Classical Heisenberg spins on the checkerboard lattice, with J₁, J₂ and J₃

The infinite checkerboard lattice consists of the integer points (x, y) with x + y odd, with metric R² = x² + y². Only symmetries that also keep the grid of points with x and y both even count. Each site has a classical unit vector S in three dimensions, and H = Σ J Sᵢ·Sⱼ, counting each pair once, with couplings labelled by symmetry class.

class | R² | example | pairs per site
1 | 2 | (1,0) to (0,1) | 2
2 | 4 | (−1,0) to (1,0) | 1
3 | 8 | (−1,0) to (1,2) | 2

Bound the ground-state energy per site, E₀, for (J₁, J₂, J₃) = (5, 5, 1), (8, −3, 5), (−10, 9, 5) and (1, 1, 1).

Decimal bounds are rounded outwards (lower ones down, upper ones up). Gaps come from the printed bounds.

The Luttinger–Tisza method relaxes |S| = 1 on every site to ⟨|S|²⟩ = 1 on average. The energy is then a quadratic form in Fourier modes, so E₀ ≥ min λ(k), where λ is the lowest eigenvalue of Λ = ½ Σ J e^(ik·r), summed over the separations r from one sublattice to another. Here k·r = ux + vy, and the sublattices are those of (0,1) and (1,0). The nonzero upper entries are
Λ₁₁ = J₂ cos 2v + 2J₃ cos 2u cos 2v
Λ₁₂ = 2J₁ cos u cos v
Λ₂₂ = J₂ cos 2u + 2J₃ cos 2u cos 2v

Symmetric points of the zone, with some exact eigenvalues, are:
k₁ = (0°, 0°): J₂ + 2J₃ − 2J₁, 2J₁ + J₂ + 2J₃
k₂ = (90°, 0°): −J₂ − 2J₃, J₂ − 2J₃
k₃ = (90°, 90°): 2J₃ − J₂ (×2)

For (5, 5, 1), in terms of each class's mean C = ⟨Sᵢ·Sⱼ⟩, the energy per site is E = 10C₁ + 5C₂ + 2C₃ ≥ −17. A squared sum of the spins a, b, c, … of a cluster is never negative, and averaging it over the cluster's symmetry images constrains these means. Brackets give the classes of its pairs. Elaborate squares can do better than simple ones, but are listed only where they match the best bound from λ.
On the square a (0,−1), b (−1,0), c (1,0), d (0,1) [ab, ac, bd, cd in class 1; ad, bc in 2], ⟨|a + b + c + d|²⟩ = 4 + 8C₁ + 4C₂, so L₁ = 1 + 2C₁ + C₂ ≥ 0. So E + 7 = 5L₁ + 2(1 + C₃) ≥ 0.
In floating point, λ = −3, −7, −3 at the symmetric points. The least found is −7, at k₂.
Coplanar spins at azimuth k·r + φ on the site at r (one φ for each sublattice), with k = (135°, −45°), φ = (0°, 0°), all at polar angle 90° (as whenever none is given), have C = (−1/2, 0, 0) and E = −5. Coplanar spins with periods (4,0), (0,4), pointing along [0,0,−1] at (1,0), (1,2); [−1,0,0] at (0,1), (2,1); [0,0,1] at (3,0), (3,2); [1,0,0] at (0,3), (2,3), have C = (0, −1, −1) and E = −7. So E₀ = −7. Relative to the size of the upper bound, the gaps were 143% (bonds) and 0 (squares). The lower bound used only ⟨|S|²⟩ = 1, so it holds for every mode. The uniform mode has eigenvalue 17, so at magnetization M, E ≥ −7 + 24M², and a field h ≥ 48, which adds −hM, saturates the spins.

For (8, −3, 5), E = 16C₁ − 3C₂ + 10C₃ ≥ −29.
On the straight row a (0,−1), b (1,0), c (2,1) [ab, bc in 1; ac in 3], L₂ = ⟨|a + b + c|²⟩ = 3 + 4C₁ + 2C₃ ≥ 0.
On a (−1,0), b (1,0), c (−2,1), d (0,1), e (1,2) [ac, ad, bd, de in 1; ab in 2; be, cd in a further class 2′, with R² = 4; ae in 3; bc, ce in a further class 4, with R² = 10], ⟨|2a − b + c + d + e|²⟩ = 8 + 8C₁ − 4C₂ + 4C₃, so L₃ = 2 + 2C₁ − C₂ + C₃ ≥ 0. So E + 31/2 = (5/2)L₂ + 3L₃ + 2(1 + C₃) ≥ 0.
Here λ = −9, −13, 13 at the symmetric points. The least found is −14.1614, at k = (65.5°, 0°). A grid of N steps along each reciprocal period misses at most B(2π/N)²/8, where B sums bounds on Λ's second derivatives in those phases. With B = 34, the grids N = 8, 64, 8192 (refined only where needed, in interval arithmetic) have the least λ = −14.1472, −14.1593, −14.16136, and so prove E₀ ≥ −16.8, −14.201, −14.1614. The eigenvector there would need |S|² = (1.35, 0.65) on the sublattices.
Coplanar spins with k = (61.9°, 0°), φ = (0°, 180°) have C = (−0.4710, 0.2219, −0.5563) and E ≤ −13.7647. Noncoplanar spins, optimized in the 30-site cell with periods (6,0), (0,10) (directions not listed), have C = (−0.453764, 0.392653, −0.544855) and E ≤ −13.8867. So −14.1614 ≤ E₀ ≤ −13.8867. The gaps were 109% (bonds), 12% (squares) and 2.0% (Luttinger–Tisza).

For (−10, 9, 5), E = −20C₁ + 9C₂ + 10C₃ ≥ −39.
On the sites of L₁, ⟨|b + c − a − d|²⟩ = 4 − 8C₁ + 4C₂, so L₄ = 1 − 2C₁ + C₂ ≥ 0.
On a (−1,0), b (0,1), c (2,1), d (1,2) [ab, bd, cd in 1; bc in 2′; ad in 3; ac in 4], ⟨|2a − b + c + 2d|²⟩ = 10 − 4C₁ + 8C₃ − 2C₂′ + 4C₄, so 5 − 2C₁ + 4C₃ − C₂′ + 2C₄ ≥ 0. On a (0,−1), b (−1,0), c (1,0), d (0,1), e (2,1), f (1,2) [ab, ac, bd, cd, ce, df, ef in 1; ad, bc in 2; cf, de in 2′; ae, bf in 3; af, be in 4], ⟨|2b + c + f − 2a − d − e|²⟩ = 12 − 24C₁ + 8C₂ + 8C₃ + 4C₂′ − 8C₄, so 3 − 6C₁ + 2C₂ + 2C₃ + C₂′ − 2C₄ ≥ 0. Adding these two cancels C₂′ and C₄ and leaves 8 − 8C₁ + 2C₂ + 6C₃ ≥ 0, or L₅ = 4 − 4C₁ + C₂ + 3C₃ ≥ 0. So E + 19 = 8L₄ + L₅ + 7(1 + C₃) ≥ 0.
Here λ = −1, −19, 1 at the symmetric points. The least found is −19, at k₂.
Coplanar spins with k = (69.8°, 0°), φ = (0°, 0°) have C = (0.3453, 0.1192, −0.7615) and E ≤ −13.4482. Coplanar spins with periods (4,0), (0,4), pointing along [0,−1,0] at (1,0), (1,2); [0,0,−1] at (0,1), (2,1); [0,1,0] at (3,0), (3,2); [0,0,1] at (0,3), (2,3), have C = (0, −1, −1) and E = −19. So E₀ = −19. The gaps were 105% (bonds) and 0 (squares).

For (1, 1, 1), E = 2C₁ + C₂ + 2C₃ ≥ −5. Better, E + 3 = L₁ + 2(1 + C₃) ≥ 0.
Here λ = 1, −3, 1 at the symmetric points. The least found is −3, at k₂.
Coplanar spins with k = (101.5°, 0°), φ = (0°, 0°) have C = (−0.19937, 0.03975, −0.92050) and E ≤ −2.1999. Coplanar spins with periods (4,0), (0,4), pointing along [0,1,0] at (1,0), (1,2); [−1,0,0] at (0,1), (2,1); [0,−1,0] at (3,0), (3,2); [1,0,0] at (0,3), (2,3), have C = (0, −1, −1) and E = −3. So E₀ = −3. The gaps were 67% (bonds) and 0 (squares).